Boundary terms in a cluster bound for the Hubbard model on the two-leg ladder at n = 1

Spin-½ electrons move on an infinite one-dimensional lattice with sites A and B in each cell. Each cell's bonds, with the far end's cell offset in brackets, are of two types:
  α (legs): A–A(1), B–B(1), with t = 1
  β (rungs): A–B, with t = 2
Each site has three bonds.

  H = −Σ_bonds t T_ij + Σ_sites (U/2) q_i²,

with T_ij = Σ_σ (c†_iσ c_jσ + h.c.) and q_i = n_i − 1. Here U = 4. There is n = 1 electron per site, and e is the ground-state energy per site.

Take the cluster A0 B0 A1 B1 A2 B2, with sites numbered 1 to 6 in that order. Sites are named by position, so B1 is site B of cell 1. Which equalities between the means of equivalent operators raise its lower bound on e most, once the weights of H's own terms are optimized?

Bounds are rounded outwards (lower ones down, upper ones up). Gaps and percentages come from the printed numbers.

Averaging a ground state over the lattice's symmetries keeps its energy and gives equivalent terms equal means. All sites are equivalent. So if a cluster operator h has the same total coefficient, for each type of term, as one cell of H, then 2e = ⟨h⟩, which is at least the lowest level λ of h over all sectors of particle number and Sᶻ. Particle–hole symmetry makes a chemical potential unnecessary. A cluster's means refer to the lowest state of h, or to a mixture if there are several. The cluster has the bonds α 13 24 35 46, β 12 34 56. Equal weights give
  h = −0.5(T_13 + T_24 + T_35 + T_46) − (2/3)(T_12 + T_34 + T_56) + (2/3)(q_1² + q_2² + q_3² + q_4² + q_5² + q_6²),
and e ≥ −1.35694. The largest sector has 400 states. Some of the means that should agree are (uncertified)
  q_1² 0.274, q_3² 0.235;
  T_12 1.336, T_34 0.821.
The optimized weights round to
  h = −2(T_13 + T_24 + T_35 + T_46)/4 − 0.77(T_12 + T_56)/2 − 1.23 T_34 + 1.25(q_1² + q_2² + q_5² + q_6²)/4 + 2.75(q_3² + q_4²)/2.
With 0, 1, 2, … electrons the lowest levels are about 4.00, 1.16, −0.91, −1.58, −2.15, −2.38, −2.624, −2.38, −2.15, −1.58, −0.91, 1.16, 4.00. The proved minimum gives e ≥ −2.62375/2 ≥ −1.31188.

Upper bounds come from trial states. Uncorrelated sites, filled at random so as to minimize just the on-site terms, have energy 0. A Hartree–Fock state in a doubled cell (local spins up to 0.30, hardly any net spin) gives e ≤ −1.13390. Matrix-product states of bond dimension 16, 40 and 100 give e ≤ −1.27078, −1.27338 and −1.27356. A gap is the distance from a lower bound to −1.27356, relative to the energy 1.27356 gained over the uncorrelated sites.

If operators F and G are equivalent in the lattice, a multiple of F − G may be added to h, and the best one forces ⟨F⟩ = ⟨G⟩. Below, operators are averaged over the permutations generated by (1 2)(3 4)(5 6) and (1 5)(2 6). We write S_i for the spin at i, P_ij = c†_i↑ c†_i↓ c_j↓ c_j↑ + h.c., X_ij = Σ_σ (c†_iσ c_jσ + h.c.)(n_i,−σ − ½), Y_ij = Σ_σ (c†_iσ c_jσ + h.c.)(n_i,−σ − n_j,−σ)², S_ij = ½ c†_i σ c_j + h.c. (σ being the Pauli matrices) and R_kij = c†_k↑ c†_k↓ (c_i↓ c_j↑ + c_j↓ c_i↑) + h.c. For the five types of operator whose means disagree most, among simple ones on up to three orbitals, imposing just the most violated relation gives
  S_1·S_23 − S_3·S_14, with mean 0.050: e ≥ −1.30825;
  Y_12 − Y_34, with mean 0.040: e ≥ −1.30854;
  q_3² T_24 − q_1² T_24, with mean 0.035: e ≥ −1.30908;
  X_14 − X_32, with mean 0.033: e ≥ −1.30767;
  R_123 − R_314, with mean 0.017: e ≥ −1.30874.
Each step below makes such trials and keeps the best, reoptimizing all coefficients. An arrow is a translation, and ~ another symmetry.
step | F | G | their sites | ⟨F⟩, ⟨G⟩ before | both after | lower bound | its rise as a share of the starting gap
1 | X_14 | X_32 | A0 B1 ~ A1 B0 | 0.123, 0.090 | 0.099 | −1.30767 | 11%
2 | q_1² q_2² | q_3² q_4² | A0 B0 → A1 B1 | 0.196, 0.192 | 0.194 | −1.30734 | 0.9%
3 | P_34 | P_12 | A1 B1 → A0 B0 | 0.178, 0.175 | 0.178 | −1.30696 | 1.0%
4 | q_1 q_2 | q_3 q_4 | A0 B0 → A1 B1 | −0.176, −0.179 | −0.179 | −1.30681 | 0.4%

At step 3 the largest mismatch, 0.008 between S_3·S_4 and S_1·S_2, would have gained 0.00022, against 0.00038 for the one kept.

Optimizing the weights of H's terms imposes 2 relations and gives −1.31188. Whole families add to that:
family | more relations | lower bound | share of that gap closed
+ X_ij | 1 | −1.30767 | 11%
+ S_k·S_ij | 1 | −1.30825 | 9.5%
+ q_k² T_ij | 2 | −1.30851 | 8.8%
+ Y_ij | 1 | −1.30854 | 8.7%
+ R_kij | 1 | −1.30874 | 8.2%
+ q_k T_ij | 1 | −1.30969 | 5.7%
+ q_i² q_j² | 1 | −1.30996 | 5.0%
+ P_ij | 1 | −1.31045 | 3.7%
+ q_i q_j | 1 | −1.31082 | 2.8%
+ q_k² S_i·S_j | 3 | −1.31098 | 2.3%
+ the families on up to two orbitals together | 6 | −1.30675 | 13%
+ the families on up to three orbitals together | 14 | −1.30657 | 14%
The first eight families' largest mismatches at the optimized weights are X_14 0.123 against X_32 0.090; S_1·S_23 0.052 against S_3·S_14 0.002; q_3² T_24 0.066 against q_1² T_24 0.031; Y_12 1.338 against Y_34 1.298; R_123 0.151 against R_314 0.134; q_3 T_14 −0.134 against q_1 T_23 −0.151; q_1² q_2² 0.198 against q_3² q_4² 0.189; P_12 0.183 against P_34 0.173.
The family S_i·S_j, with one relation, gains next to nothing alone and has no row. The last row took 0.2 s from a warm start, and the four chosen relations reach 95% of its gain over their starting point.

The gap 0.03301 of the best bound splits among the terms of H by the difference of their uncertified means:
term | coefficient per site | mean in the bound | in the best trial state | part of the gap
q_i² | 2 | 0.2610 | 0.2566 | −0.009
T_ij on α bonds | −1 | 0.4490 | 0.1385 | 0.311
T_ij on β bonds | −1 | 1.3796 | 1.6483 | −0.269

Result: −1.30657 ≤ e ≤ −1.27356, a gap of 2.6%. The lower bound comes from adding the families on up to three orbitals together, by a separate certificate that is not shown. The best mean-field energy found, −1.13390, is too high by 0.13966 to 0.17267.